A renormalized lower bound for the frustrated Ising chain in a tilted field

Each site n ∈ ℤ has a spin ½, with Pauli matrices Xₙ, Yₙ, Zₙ, and

H = Σₙ [XₙXₙ₊₁ + 0.25 XₙXₙ₊₂ − Zₙ − 1.5 Xₙ].

Bound the ground-state energy per site, e, by consistent marginals that a matrix-product tensor compresses.

Bounds are rounded outwards (lower ones down, upper ones up). Gaps come from the printed numbers.

Take the matrix-product state with A(↑) = [[8, 0], [0, 0]] and A(↓) = [[2, 3], [−3, 2]]. On the entries 11, 12, 22 of a symmetric M, its transfer map M → ΣAMAᵀ is [[68, 12, 9], [−6, −5, 6], [9, −12, 4]], with leading eigenvalue 68.54. Contracting with the left and right fixed points [[0.868, 0.060], [0.060, 0.132]] and [[0.868, −0.060], [−0.060, 0.132]] (shown rounded) gives ⟨XₙXₙ₊₁⟩ = −0.09201, ⟨XₙXₙ₊₂⟩ = 0.13774, ⟨Zₙ⟩ = 0.84239 and ⟨Xₙ⟩ = 0.36283, so e ≤ −1.4442. Bond dimension χ = 16 gives e ≤ −1.448050. The best product state found has −1.322922, which puts the correlation energy at about 0.125128. Gaps to −1.448050, in brackets below, are fractions of that.

Minimizing the energy over density matrices of a window whose left and right marginals agree gives e ≥ −1.485 on 3 sites (30%), −1.4521 on 4 (3.2%), −1.4492 on 5 (0.92%), −1.44903 on 6 (0.78%) and −1.44820 on 7 (0.12%), the last in 3 s.

Beyond six sites, keep only ω = (1⊗W⊗1)ρ(1⊗W⊗1)ᵀ, of side 4χ², where W sends the inner spins to the product of their matrices: ↑↑ → [[64, 0], [0, 0]], ↑↓ → [[16, 24], [0, 0]], ↓↑ → [[16, 0], [−24, 0]], ↓↓ → [[−5, 12], [−12, −5]], and so on. If R and L multiply in one more spin's matrix on the right and on the left, the next length's ω′ ⪰ 0 has tr_right ω′ = (1⊗R)ω(1⊗R)ᵀ and tr_left ω′ = (L⊗1)ω(L⊗1)ᵀ. The true state meets all these conditions whatever the tensor, so each entry below is a lower bound on e. A column ends when it stalls, closes the gap or grows costly.

sites | side of ρ | the tensor above | a χ = 3 tensor with energy −1.448044 | a χ = 4 tensor with energy −1.448049
8 | 256 | −1.44820 (0.12%), 0.3 s | −1.448128 (0.062%), 0.9 s | −1.448128 (0.062%), 3 s
12 | 4096 | −1.44819 (0.11%), 0.5 s | −1.448053 (0.0024%), 2 s | −1.448052 (0.0016%), 14 s
16 | 65536 | −1.44819 (0.11%), 0.8 s | −1.448052 (0.0016%), 3 s | not run

Compression leaves a gap of 0.000002 at best in this table, 75 times smaller than the 0.000150 of seven full sites. A random χ = 2 tensor gives −1.44820 (0.12%) on 12 sites. Altogether −1.448052 ≤ e ≤ −1.448050. The lower bound comes from the table's entry for 16 sites and χ = 3, and the upper from the state with χ = 16, by separate certificates that are not printed.

uncertified mean | optimum on 16 sites, χ = 3 | a trial state of large χ
XₙXₙ₊₁ | −0.1369 | −0.1369
XₙXₙ₊₂ | 0.1246 | 0.1246
Zₙ | 0.8364 | 0.8364
Xₙ | 0.3372 | 0.3372